Three lower bounds compared for a cosh-type well on the line

A particle on the line has H = −d²/dx² + V with V = 2 cosh⁴x − sech²x (ħ²/2m = 1). E₀ is its lowest energy. Bound E₀ by a solvable potential, by a factorization and by Temple's inequality.

Bounds are rounded outwards (lower ones down, upper ones up), and energy variances are rounded up. Gaps, percentages and ratios of misses come from the rounded numbers as printed.

The ground state has no node, so work among even states. Put y = sech²x ∈ (0, 1], so that y′ = −2y tanh x, tanh²x = 1 − y and V = 2/y² − y.

The Pöschl–Teller potential V₀ = −35y/4 has levels eₙ = −(5/2 − 2n)² for n < 5/4, and a continuum from 0. Since
  y²(V − V₀ − 233/25) = 2 − 233y²/25 + 31y³/4 = (y − 4/5)²(3 + 31y/4) + (2/25)(1 − y)² ≥ 0
min–max gives E₀ ≥ −25/4 + 233/25 = 307/100.

For real W(x), integrating ‖ψ′ + Wψ‖² by parts gives H = A†A + U, with A = d/dx + W and U = V + W′ − W². As A†A ≥ 0, E₀ ≥ inf U, and a number lies under U if the difference can be written with no negative term. With W = (a/y + b) tanh x, U = (2 − a²)/y² + (a² − 2ab + 2a)/y + 2ab − b² − a + (b² + b − 1)y, and inf U is largest near a = 1.41 and b = 1.25. For W = (7/(5y) + 19/15) tanh x,
  W′ = 14/(5y) − 7/5 + 19y/15 and W² = 49/(25y²) + 119/(75y) − 437/225 − 361y/225
  U = 1/(25y²) + 91/(75y) + 122/225 + 421y/225
  y²(U − 361/100) = 1/25 + 91y/75 − 2761y²/900 + 421y³/225 = (y − 5/6)²(137/2700 + 421y/225) + (463/97200 − y/675) ≥ 0
so E₀ ≥ 361/100 = 3.61.

Let E₁ be the next level in this sector. The Pöschl–Teller potential V₀ = −30y has levels eₙ = −(5 − 2n)² for n < 5/2, and a continuum from 0. Since
  y²(V − V₀ − 89/4) = 2 − 89y²/4 + 29y³ = (y − 1/2)²(23/4 + 29y) + (y − 3/4)² ≥ 0
min–max gives E₁ ≥ −9 + 89/4 = 53/4. If E₁ ≥ ρ, then (H − E₀)(H − ρ) ≥ 0, so a state of mean energy η < ρ and variance σ² gives Temple's bounds η − σ²/(ρ − η) ≤ E₀ ≤ η.

For ψ = φ = (sech x)^(9/2), (H + 81/4)ψ = (2/y² + 95y/4)φ. Averaging over the normalized φ², ⟨yⁿ⁺¹⟩/⟨yⁿ⟩ = (2n + 9)/(2(n + 5)), so ⟨1/y⁴⟩ = 128/35, ⟨1/y²⟩ = 48/35, ⟨1/y⟩ = 8/7, ⟨y⟩ = 9/10 and ⟨y²⟩ = 33/40. Then
  (ψ, (H + 81/4)ψ) = ⟨2/y² + 95y/4⟩ = 96/35 + 171/8 = 6753/280
  ‖(H + 81/4)ψ‖² = ⟨4/y⁴ + 95/y + 9025y²/16⟩ = 512/35 + 760/7 + 59565/128 = 376673/640
so η = −81/4 + 6753/280 = 1083/280 and σ² = 376673/640 − (6753/280)² < 6.89. Thus E₀ ≥ 1083/280 − 6.89/(53/4 − 1083/280) > 3.133.

So 3.610 ≤ E₀ ≤ 3.868, a gap of 9.6% of the zero-point energy (2.68). Numerically (uncertified) E₀ ≈ 3.6797. On the same scale the lower bounds 3.070, 3.610 and 3.133 miss it by 23%, 2.6% and 20%, and the upper by 7.0%. Here the factorization comes 0.5467/0.0697 ≈ 7.8 times closer than Temple's inequality.